Weighted Anderson clusters for a spin-½ Heisenberg strip with three sites, one triangle and one pentagon per cell

Each cell n ∈ ℤ has spins aₙ, bₙ and cₙ of length ½ (ħ = 1), and

H = Σₙ [aₙ·bₙ + aₙ·cₙ + 0.5 (bₙ·cₙ + bₙ·aₙ₊₁) + 2 cₙ·aₙ₊₂].

Bound the ground-state energy per cell, e, by sharing each coupling among its copies in a finite cluster, equally and then optimally.

Gaps come from the printed, rounded bounds.

If the translates of K add up to H, then e is at least K's lowest level. All bounds are verified and rounded outwards. On the consecutive sites c₁, a₂, b₂, c₂, a₃ (written c₁…a₃), equal shares give

K = a₂·b₂ + a₂·c₂ + (1/2) (b₂·c₂ + b₂·a₃) + 2 c₁·a₃.

The sectors of K begin at −2.397 for total spin ½ (5 multiplets), −0.920 for 3/2 (4) and 1.25 for 5/2 (1). So e ≥ −2.397.

On b₁…a₃, equal shares give

K = a₂·b₂ + a₂·c₂ + (1/4) (b₁·c₁ + b₂·c₂ + b₁·a₂ + b₂·a₃) + 2 c₁·a₃.

The sectors of K begin at −2.396 for total spin 0 (5 multiplets), −2.4755 for 1 (9), −0.886 for 2 (5) and 1.25 for 3 (1). So e ≥ −2.476.

The lowest multiplet has ⟨b₁·c₁⟩ = −0.03 and ⟨b₂·c₂⟩ = 0.25; ⟨b₁·a₂⟩ = −0.16 and ⟨b₂·a₃⟩ = −0.03. To first order, moving part of a positive coupling to a copy with a higher mean raises the level. Optimizing and rounding gives

K = a₂·b₂ + a₂·c₂ − 0.5 b₁·c₁ + b₂·c₂ + 0.5 b₂·a₃ + 2 c₁·a₃.

The sectors of K begin at −2.300 for total spin 0, −2.3124 for 1, −0.862 for 2 and 1.25 for 3. The lowest is a root of 64λ³ + 176λ² + 60λ − 11. So e ≥ −2.313.

Matrix-product states of bond dimension χ give e ≤ −1.341 (χ = 2), −1.686 (χ = 4), −1.701 (χ = 8), −1.702 (χ = 16) and −1.703 (χ = 32 to 48). For 12 of the 25 clusters tried, picked by their results, the table has the lower bound with equal shares, that level's total spin, and the bound with optimized shares. A gap is the distance to −1.703 as a fraction of |e| ≈ 1.703.

cluster | spins | states | equal shares | total spin | gap | optimized | gap | time
c₁…a₃ | 5 | 32 | −2.397 | ½ | 41% | −2.397 | 41% | 0.01 s
c₁…b₃ | 6 | 64 | −2.319 | 1 | 36% | −2.309 | 36% | 0.02 s
c₁…c₃ | 7 | 128 | −2.149 | ½ | 26% | −1.898 | 11% | 0.03 s
c₁…a₄ | 8 | 256 | −2.093 | 0 | 23% | −1.803 | 5.9% | 0.07 s
a₁…c₃ | 9 | 512 | −2.197 | ½ | 29% | −1.799 | 5.6% | 0.1 s
c₁…c₄ | 10 | 1024 | −2.027 | 0 | 19% | −1.787 | 4.9% | 0.3 s
a₁…b₄ | 11 | 2048 | −2.054 | ½ | 21% | −1.793 | 5.3% | 0.4 s
b₁…c₄ | 11 | 2048 | −1.976 | ½ | 16% | −1.784 | 4.8% | 0.6 s
c₁…a₅ | 11 | 2048 | −1.962 | ½ | 15% | −1.776 | 4.3% | 0.4 s
b₁…a₅ | 12 | 4096 | −1.957 | 0 | 15% | −1.773 | 4.1% | 0.9 s
c₁…c₅ | 13 | 8192 | −1.935 | ½ | 14% | −1.747 | 2.6% | 2 s
c₁…a₆ | 14 | 16384 | −1.901 | 1 | 12% | −1.740 | 2.2% | 4 s

So −1.740 ≤ e ≤ −1.703. The lower bound comes from the row c₁…a₆, by a separate certificate that is not printed. Optimized, c₁…c₃ already beats the −1.901 of 14 spins with equal shares. On c₁…a₅ optimizing gains 0.186. With the rest kept equal, reweighting aₙ·bₙ and aₙ·cₙ alone recovers 76% of the unrounded gain; bₙ·cₙ and bₙ·aₙ₊₁ alone, 30%; cₙ·aₙ₊₂ alone, 3% (separate gains need not add up).

On c₁…a₆, the rounded shares below, listed from left to right, prove e ≥ −1.742. This cluster's −1.740 in the table above uses the shares before rounding. At the optimum, some state of the lowest level gives all copies of a term one mean. The means are uncertified.

term | copies' means at equal shares | new shares | common mean at the optimum | trial state
aₙ·bₙ | −0.70, −0.23, −0.26, 0.005 | 0.01, 0.26, 0.23, 0.5 | −0.215 | −0.264
aₙ·cₙ | −0.15, −0.10, −0.08, −0.01 | 0.04, 0.44, 0.19, 0.33 | −0.091 | −0.151
bₙ·cₙ | 0.12, 0.002, −0.04, −0.74 | 0.08, 0.24, 0.08, 0.1 | −0.150 | 0.114
bₙ·aₙ₊₁ | −0.10, −0.16, −0.09, −0.10 | 0.1, 0.16, 0.21, 0.03 | −0.103 | −0.164
cₙ·aₙ₊₂ | −0.67, −0.64, −0.73, −0.73 | 0.35, 0.47, 1.12, 0.06 | −0.654 | −0.631

Periodic rings have the uncertified energies per cell −1.7171 for 3 cells (inside [−1.740, −1.703]), −1.7631 for 4 (below) and −1.7120 for 5 (inside).

With coupling J on cₙ·aₙ₊₂, the cluster b₁…a₃ has these rounded best shares. The upper bounds use χ ≤ 16.

J | equal-share bound | shares of bₙ·cₙ | bₙ·aₙ₊₁ | e ≥ | e ≤
0.5 | −1.367 | −0.25, 0.75 | 0.25, 0.25 | −1.270 | −1.015
1 | −1.732 | −0.4, 0.9 | 0.1, 0.4 | −1.606 | −1.171
3 | −3.224 | −0.5, 1 | 0, 0.5 | −3.042 | −2.396
4 | −3.973 | −0.5, 1 | 0, 0.5 | −3.782 | −3.112